A rotating quantum dot: 5 spin-polarized electrons with angular momentum 15 at coupling 1/2

In the 2D continuum and in oscillator units, 5 spin-polarized electrons have H = Σ (pᵢ² + rᵢ²)/2 + Σ 1/(2rᵢⱼ), with ten pairs. Bound the lowest energy E with total angular momentum 15.

Final and intermediate bounds are rounded outwards (lower ones down, upper ones up), with their coefficients rounded in the safe direction. Gaps come from the printed bounds.

1. No repulsion. Angular momentum 15 takes at least 15 quanta, so E ≥ 15 + 5 = 20.

2. A tangent. 1/r is convex in r², so 1/r ≥ 3/(2d) − r²/(2d³) for any d > 0, which leaves a solvable oscillator. The sum of rᵢⱼ² is the particle number times the sum of squared distances from the centre of mass, so only the relative modes soften, to a frequency Ω. Here Ω² = 1 − 2.5/d³ and the constant is 7.5/d. The 15 quanta cost 1 each in the centre of mass and Ω < 1 otherwise, so with zero-point motion the oscillators give at least 1 + 19Ω. At and near the optimized d:
d = 2.8: Ω = √(1 − 2.5/2.8³) ≥ 0.9413 and E ≥ 1 + 19·0.9413 + 7.5/2.8 ≥ 21.5632
d = 3.15: Ω = √(1 − 2.5/3.15³) ≥ 0.9591 and E ≥ 1 + 19·0.9591 + 7.5/3.15 ≥ 21.6038
d = 3.9: Ω = √(1 − 2.5/3.9³) ≥ 0.9787 and E ≥ 1 + 19·0.9787 + 7.5/3.9 ≥ 21.5183

3. The hyperradius. With ρ² = Σ rᵢⱼ²/5, convexity bounds the repulsion by g/ρ, where g = (1/2)·10^(3/2)/√5 ≥ 7.0710. States with exactly 15 quanta have densities ρʲexp(−ρ²) with j ≤ 37, so ⟨ρ⟩ ≤ Γ(39/2)/Γ(19) ≤ 4.3304, and the others lie at least 2 higher. By Bazley's projection, E ≥ 20 + min(7.0710/4.3304, 2) ≥ 21.6328.

4. A determinant. Fill the unit oscillator's orbitals, labelled by right and left circular quanta: (1,0) (2,0) (3,0) (4,0) (5,0) for all spins parallel. The pair distribution follows from the form factors ⟨a|e^(ik·r)|b⟩, quoted without e^(−x/2), where x = k²/2. Each mode contributes the Laguerre polynomial Lₙ(y) on the diagonal, and the squared modulus (m!/n!)y^(n−m)[Lₘ^(n−m)(y)]² between m < n quanta, with y = x/2. The squared form factors between different orbitals are x − x²/2 + x³/16 for (1,0)(2,0); 3x²/8 − x³/8 + x⁴/96 for (1,0)(3,0); x³/12 − x⁴/48 + x⁵/768 for (1,0)(4,0); 5x⁴/384 − x⁵/384 + x⁶/7680 for (1,0)(5,0); 3x/2 − 3x²/2 + x³/2 − x⁴/16 + x⁵/384 for (2,0)(3,0); 3x²/4 − x³/2 + 11x⁴/96 − x⁵/96 + x⁶/3072 for (2,0)(4,0); 5x³/24 − 5x⁴/48 + 7x⁵/384 − x⁶/768 + x⁷/30720 for (2,0)(5,0); 2x − 3x² + 13x³/8 − 19x⁴/48 + 3x⁵/64 − x⁶/384 + x⁷/18432 for (3,0)(4,0); 5x²/4 − 5x³/4 + 15x⁴/32 − x⁵/12 + 23x⁶/3072 − x⁷/3072 + x⁸/184320 for (3,0)(5,0); 5x/2 − 5x² + 15x³/4 − 65x⁴/48 + 101x⁵/384 − 11x⁶/384 + x⁷/576 − x⁸/18432 + x⁹/1474560 for (4,0)(5,0).
The diagonal form factors sum to 5 − 15x/2 + 5x²/2 − 5x³/16 + x⁴/64 − x⁵/3840, whose square is 25 − 75x + 325x²/4 − 325x³/8 + 355x⁴/32 − 691x⁵/384 + 23x⁶/128 − 17x⁷/1536 + 5x⁸/12288 − x⁹/122880 + x¹⁰/14745600.
Exchange removes the sum of all squared moduli, 5 − x + 7x²/2 − 61x³/24 + 209x⁴/192 − 511x⁵/1920 + 151x⁶/3840 − 9x⁷/2560 + 23x⁸/122880 − x⁹/184320 + x¹⁰/14745600.
Halving the rest, Σ⟨e^(ik·rᵢⱼ)⟩ = (10 − 37x + 311x²/8 − 457x³/24 + 1921x⁴/384 − 23x⁵/30 + 539x⁶/7680 − 29x⁷/7680 + 9x⁸/81920 − x⁹/737280)e^(−x). By Fourier transformation, xʲe^(−x) adds to ⟨rˢ⟩ the Gaussian's value times (−s/2)(1 − s/2)…(j − 1 − s/2).
In Σ⟨1/rᵢⱼ⟩ the powers of x count as 1, 1/2, 3/4, 15/8, … times √(π/2), which gives (10 − 37/2 + 933/32 − 2285/64 + 67235/2048 − 1449/64 + 373527/32768 − 261261/65536 + 3648645/4194304 − 765765/8388608)·√(π/2) ≤ 4.1777.
Its centre of mass isn't in the ground state, so the determinant is kept whole, with the oscillator energy 20, half of it kinetic.

5. The upper bound. Stretching that state by t gives ⟨H⟩ ≤ 10/t² + 10t² + 2.0889/t. At t = 1.026, E ≤ 22.0624.

Result: 21.6328 ≤ E ≤ 22.0624. Relative to the trial energy's rise above step 1, 2.0624, the gaps are 22.2% (tangent) and 20.8% (hyperradius).

The single tangent and the same determinant at other couplings, with gaps relative to the upper bound's rise above 20:
Coupling 0.1: 20.32375 ≤ 1 + 19·√(1 − 0.5/3.1³) + 1.5/3.1 ≤ E ≤ 10(1.005² + 1/1.005²) + 0.41777/1.005 ≤ 20.41669, a gap of 22.3%
Coupling 0.3: 20.9671 ≤ 1 + 19·√(1 − 1.5/3.1³) + 4.5/3.1 ≤ E ≤ 10(1.016² + 1/1.016²) + 1.25331/1.016 ≤ 21.2437, a gap of 22.2%
Coupling 0.75: 22.3954 ≤ 1 + 19·√(1 − 3.75/3.2³) + 11.25/3.2 ≤ E ≤ 10(1.04² + 1/1.04²) + 3.133275/1.04 ≤ 23.0744, a gap of 22.1%
Coupling 1.25: 23.952 ≤ 1 + 19·√(1 − 6.25/3.24³) + 18.75/3.24 ≤ E ≤ 10(1.06² + 1/1.06²) + 5.222125/1.06 ≤ 25.063, a gap of 21.9%
Coupling 2.5: 27.719 ≤ 1 + 19·√(1 − 12.5/3.4³) + 37.5/3.4 ≤ E ≤ 10(1.12² + 1/1.12²) + 10.44425/1.12 ≤ 29.842, a gap of 21.6%

Second case. 5 electrons (4 up, 1 down) have H = Σ (pᵢ² + rᵢ²)/2 + Σ 1/(2rᵢⱼ), with ten pairs.

1. No repulsion. As in the last case.

2. A tangent. As in the last case.

3. The hyperradius. As in the last case.

4. A determinant. Fill the unit oscillator's orbitals, labelled by right and left circular quanta: (2,0) (3,0) (4,0) (6,0) for spin up; (0,0) for spin down. The squared form factors between different orbitals are 3x/2 − 3x²/2 + x³/2 − x⁴/16 + x⁵/384 for (2,0)(3,0); 3x²/4 − x³/2 + 11x⁴/96 − x⁵/96 + x⁶/3072 for (2,0)(4,0); 5x⁴/128 − x⁵/64 + 17x⁶/7680 − x⁷/7680 + x⁸/368640 for (2,0)(6,0); 2x − 3x² + 13x³/8 − 19x⁴/48 + 3x⁵/64 − x⁶/384 + x⁷/18432 for (3,0)(4,0); 5x³/12 − 5x⁴/16 + 23x⁵/256 − 29x⁶/2304 + 7x⁷/7680 − x⁸/30720 + x⁹/2211840 for (3,0)(6,0); 15x²/8 − 5x³/2 + 125x⁴/96 − 11x⁵/32 + 13x⁶/256 − 5x⁷/1152 + 13x⁸/61440 − x⁹/184320 + x¹⁰/17694720 for (4,0)(6,0).
The diagonal form factors sum to 5 − 15x/2 + 25x²/8 − 25x³/48 + x⁴/24 − x⁵/640 + x⁶/46080, whose square is 25 − 75x + 175x²/2 − 625x³/12 + 3455x⁴/192 − 187x⁵/48 + 853x⁶/1536 − 493x⁷/9216 + 43x⁸/12288 − 169x⁹/1105920 + 47x¹⁰/11059200 − x¹¹/14745600 + x¹²/2123366400.
Exchange removes the sum of all squared moduli, 4 − 8x + 75x²/4 − 211x³/12 + 103x⁴/12 − 4631x⁵/1920 + 3203x⁶/7680 − 2119x⁷/46080 + 403x⁸/122880 − 83x⁹/552960 + 47x¹⁰/11059200 − x¹¹/14745600 + x¹²/2123366400 (spin up) and 1 (spin down).
Halving the rest, Σ⟨e^(ik·rᵢⱼ)⟩ = (10 − 67x/2 + 275x²/8 − 69x³/4 + 1807x⁴/384 − 2849x⁵/3840 + 177x⁶/2560 − 173x⁷/46080 + 9x⁸/81920 − x⁹/737280)e^(−x).
In Σ⟨1/rᵢⱼ⟩ the powers of x count as 1, 1/2, 3/4, 15/8, … times √(π/2), which gives (10 − 67/4 + 825/32 − 1035/32 + 63245/2048 − 179487/8192 + 367983/32768 − 519519/131072 + 3648645/4194304 − 765765/8388608)·√(π/2) ≤ 4.6420.
Its centre of mass isn't in the ground state, so the determinant is kept whole, with the oscillator energy 20, half of it kinetic.

5. The upper bound. Stretching that state by t gives ⟨H⟩ ≤ 10/t² + 10t² + 2.321/t. At t = 1.03, E ≤ 22.2884.

Result: 21.6328 ≤ E ≤ 22.2884. Relative to the trial energy's rise above step 1, 2.2884, the gaps are 29.9% (tangent) and 28.6% (hyperradius).

The single tangent and the same determinant at other couplings, with gaps relative to the upper bound's rise above 20:
Coupling 0.1: 20.32375 ≤ 1 + 19·√(1 − 0.5/3.1³) + 1.5/3.1 ≤ E ≤ 10(1.006² + 1/1.006²) + 0.4642/1.006 ≤ 20.46287, a gap of 30.1%
Coupling 0.3: 20.9671 ≤ 1 + 19·√(1 − 1.5/3.1³) + 4.5/3.1 ≤ E ≤ 10(1.017² + 1/1.017²) + 1.3926/1.017 ≤ 21.3807, a gap of 30.0%
Coupling 0.75: 22.3954 ≤ 1 + 19·√(1 − 3.75/3.2³) + 11.25/3.2 ≤ E ≤ 10(1.04² + 1/1.04²) + 3.4815/1.04 ≤ 23.4092, a gap of 29.7%
Coupling 1.25: 23.952 ≤ 1 + 19·√(1 − 6.25/3.24³) + 18.75/3.24 ≤ E ≤ 10(1.07² + 1/1.07²) + 5.8025/1.07 ≤ 25.607, a gap of 29.5%
Coupling 2.5: 27.719 ≤ 1 + 19·√(1 − 12.5/3.4³) + 37.5/3.4 ≤ E ≤ 10(1.13² + 1/1.13²) + 11.605/1.13 ≤ 30.871, a gap of 29.0%

Those upper bounds use this case's own determinant. H doesn't involve spin, so every level of the more polarized first case also occurs here, and its upper bounds carry over. At coupling 1/2 that improves 22.2884 to E ≤ 22.0624.